Stability against breakup of charges (−2, −3, +6, −1) of masses (10, 3, 1, 1)

Four point charges move in continuous three-dimensional space, with H = Σ pᵢ²/2mᵢ + Σᵢ<ⱼ qᵢqⱼ/rᵢⱼ and ħ = 1. Particles 1 to 4 have charges −2, −3, +6, −1 and masses 10, 3, 1, 1. E is the bottom of the spectrum, at zero total momentum. Labels such as 13 name groups of particles. Is there a bound state, and by how much?

All bounds are rounded outwards (lower ones down, upper ones up). Percentages come from the printed numbers and, except the first trial function's, are rounded down.

By the HVZ theorem the continuum starts at the lowest breakup into two fragments. A trial energy proves binding only against lower bounds on those. A fragment with no attraction counts as 0, and a pair with attraction −g/r and ν = 1/mᵢ + 1/mⱼ has −g²/(2ν). Triples are bounded below by a verified local energy (Barta) or by their pairs. Upper bounds come from Gaussians or from their own breakups. Rounded outwards:
13: g = 12, ν = 1.1, energy [−65.455, −65.454]
23: g = 18, ν = 4/3, energy −121.5
34: g = 6, ν = 2, energy −9
123: [−161.214, −160.755], at least 32% below its pair 23
134: [−72.086, −71.910], at least 9.8% below its pair 13
234: [−125.263, −124.975], at least 2.8% below its pair 23

The breakups are:
fragments | their charges | energy
123 + 4 | +1, −1 | [−161.214, −160.755]
234 + 1 | +2, −2 | [−125.263, −124.975]
14 + 23 | −3, +3 | −121.5
134 + 2 | +3, −3 | [−72.086, −71.910]
13 + 24 | +4, −4 | [−65.455, −65.454]
12 + 34 | −5, +5 | −9
124 + 3 | −6, +6 | 0
The lowest is 123 + 4. If the lowest breakup has oppositely charged fragments, their 1/r tail binds them. Here every breakup is of that type. So the system is bound whatever a trial function gives.

A first trial function is exp(−Σ aᵢⱼrᵢⱼ²), with a₁₃ = 15, a₂₃ = 48, a₃₄ = 0.074 and the rest zero. Its kinetic energy is (3/2)Σaν ≈ (3/2)(15 × 1.1 + 48 × 4/3 + 0.074 × 2) ≈ 121.0. Each ⟨1/r⟩ is √(8/(πΩ)), where Ω is the pair's resistance in a network of conductances aᵢⱼ: Ω₁₂ = 0.08750, Ω₁₃ = 0.06667, Ω₁₄ = 13.58, Ω₂₃ = 0.02083, Ω₂₄ = 13.53, Ω₃₄ = 13.51. The potential energy is 6 × 5.395 − 12 × 6.180 + 2 × 0.4330 − 18 × 11.06 + 3 × 0.4338 − 6 × 0.4342 ≈ −241.3. The total, about −120.3, is 25% short of −161.214.

Sums of such Gaussians, with every aᵢⱼ locally optimized as a random search adds terms, under a growing cap on their widths, give in ball arithmetic the upper bounds U. Margins are relative, and rounded down.
Gaussians | U | margin below −161.214 | below −160.755 (no proof) | seconds
1 | −133.5 | −17.2% | −17.0% | 0.04
3 | −155.1 | −3.80% | −3.52% | 0.1
8 | −160.4 | −0.505% | −0.221% | 0.4
20 | −161.115 | −0.0615% | 0.223% | 1.3
60 | −161.214 | 0% | 0.285% | 3.5
200 | −161.225 | 0.00682% | 0.292% | 15

U first passes −161.214 with 200 Gaussians. The system is bound, by at least 0.0110. A separate splitting of H into triples gives E ≥ −162.43, so the binding energy is at most 1.68.

In the last trial state (⟨1/r⟩ is rounded so as to raise the energy, and ⟨r⟩ is uncertified):
pairs | qᵢqⱼ | ⟨1/r⟩ | ⟨r⟩ | ⟨r⟩ of the pair alone
12 | +6 | 8.6925 | 0.146 | –
13 | −12 | 10.990 | 0.133 | 0.138
14 | +2 | 0.93051 | 1.60 | –
23 | −18 | 13.431 | 0.111 | 0.111
24 | +3 | 0.92945 | 1.60 | –
34 | −6 | 0.93432 | 1.60 | 0.500